Dicke model of 50 + 4 qubits

Qubits with Pauli matrices X, Y, Z form groups of N = 50 and 4, and Σₛ sums over group s. They couple to an untruncated mode through q = a + a† and yₛ = ΣₛXᵢ/√Nₛ. In units of a's quantum,
H = a†a + 0.125Σ₁Zᵢ + 2Σ₂Zᵢ + 0.6qy₁ + 0.5qy₂.
Enclose the ground energy E over all spin sectors, and ⟨q²⟩.

Bounds are rounded outwards (lower ones down, upper ones up), and product states' energies are rounded up. Gaps come from the printed numbers.

With |A|² = A†A, a†a = |a − a†|²/4 + q²/4 − 1/2, so the commuting coordinates x = (q, y₁, y₂) have the potential xᵀKx/4, with K = [1, 1.2, 1; 1.2, 0, 0; 1, 0, 0]. The qubits' splittings are Δ = 0.25, 4. If each group were an oscillator (Holstein–Primakoff), the squared frequencies would be the eigenvalues of diag(1, 0.25, 4)(K + diag(0, 0.25, 4)), so z³ − 17.0625z² + 12.7025z + 5.01 = 0 and z ≈ −0.284, 1.08, 16.3. A negative root means that ⟨X⟩ = 0 is unstable at large N, so there is no estimate. A product state with ⟨X⟩ = 0.989, 0.779, and each mode in its best Gaussian state, gives E ≤ −30.6910. Ritz's method on 2480 permutation-symmetric states about it gives E ≤ −30.7077, a gain of C ≈ 0.0167.

From below, subtract |A|²/4 for one operator A on each mode and each qubit, as if the ground state were a Gaussian in x.
For a: A = (a − a†) + 0.9569q + 1.2966y₁ + 0.2893y₂. Its commutator leaves (0.9569 − 1)/2 = −0.02155.
For a qubit of group 1: A = −icY + 1.3065(X − y₁/√50) + (0.0385q + 0.0563y₁ − 0.0045y₂)/√50. Its own X has the weight 1.3065 + (0.0563 − 1.3065)/50 = 1.281496, so c = 0.25/1.281496 ≈ 0.195084 makes the commutator supply 0.125Z. In the sum over the group, Σ(X − y/√N)² = N − y² and its cross terms cancel, so the group costs 50(c² + 1.3065²)/4 ≤ 21.8126.
For a qubit of group 2: A = −icY + 2.53(X − y₂/√4) + (0.2878q − 0.1492y₁ + 2.5133y₂)/√4. Its own X has the weight 2.53 + (2.5133 − 2.53)/4 = 2.525825, so c = 4/2.525825 ≈ 1.58364, and the cost is 4(c² + 2.53²)/4 ≤ 8.9089.
Let W's rows be the linear forms in x that end each A. What is left of K is
K + diag(0, 1.3065², 2.53²) − WᵀW = [0.0000313, 0.00005567, 0.00001434; 0.00005567, 0.00034036, 0.00013133; 0.00001434, 0.00013133, 0.00050837].
That is positive semidefinite, with the nonzero pivots 3.1e-5, 2.4e-4, 4.6e-4, so E ≥ −0.02155 − 21.8126 − 8.9089 = −30.74305.

With more digits, and with parts of W left out:
restriction | lower bound | gap/C | time
no x in the mode's A (adiabatic) | −31.192 | 29 | 20 ms
W diagonal | −32.673 | 118 | 20 ms
no q in the qubits' A | −30.814 | 6.4 | 20 ms
no y in the mode's A | −31.189 | 29 | 20 ms
no restriction | −30.7390 | 1.9 | 20 ms

Re-optimized squares give H + 0.01q² ≥ −29.7808 and H − 0.01q² ≥ −31.7835. Subtracting E ≤ −30.7077 and dividing shows 92.69 ≤ ⟨q²⟩ ≤ 107.58 in the ground state, where a's vacuum has 1.

With one thing changed, and C taken afresh in each row:
change | product state's ⟨X⟩ | its energy | oscillator estimate | E | gap/C
mode–qubit couplings × 0.25 | 0, 0 | −14.2500000 | −14.2738072 | [−14.2737436, −14.2737346] | 3.8e-4
× 0.5 | 0.758, 0.209 | −14.832 | unstable | [−14.921, −14.879] | 0.89
× 0.75 | 0.962, 0.545 | −20.453 | unstable | [−20.511, −20.479] | 1.2
× 1.5 | 0.998, 0.946 | −63.3649 | unstable | [−63.4005, −63.3701] | 5.8
× 2 | 0.999, 0.982 | −110.8007 | unstable | [−110.8349, −110.8105] | 2.5
each N × 4 | 0.989, 0.779 | −122.764 | unstable | [−122.812, −122.780] | 2.0
each N × 20 | 0.989, 0.779 | −613.820 | unstable | [−613.869, −613.837] | 1.9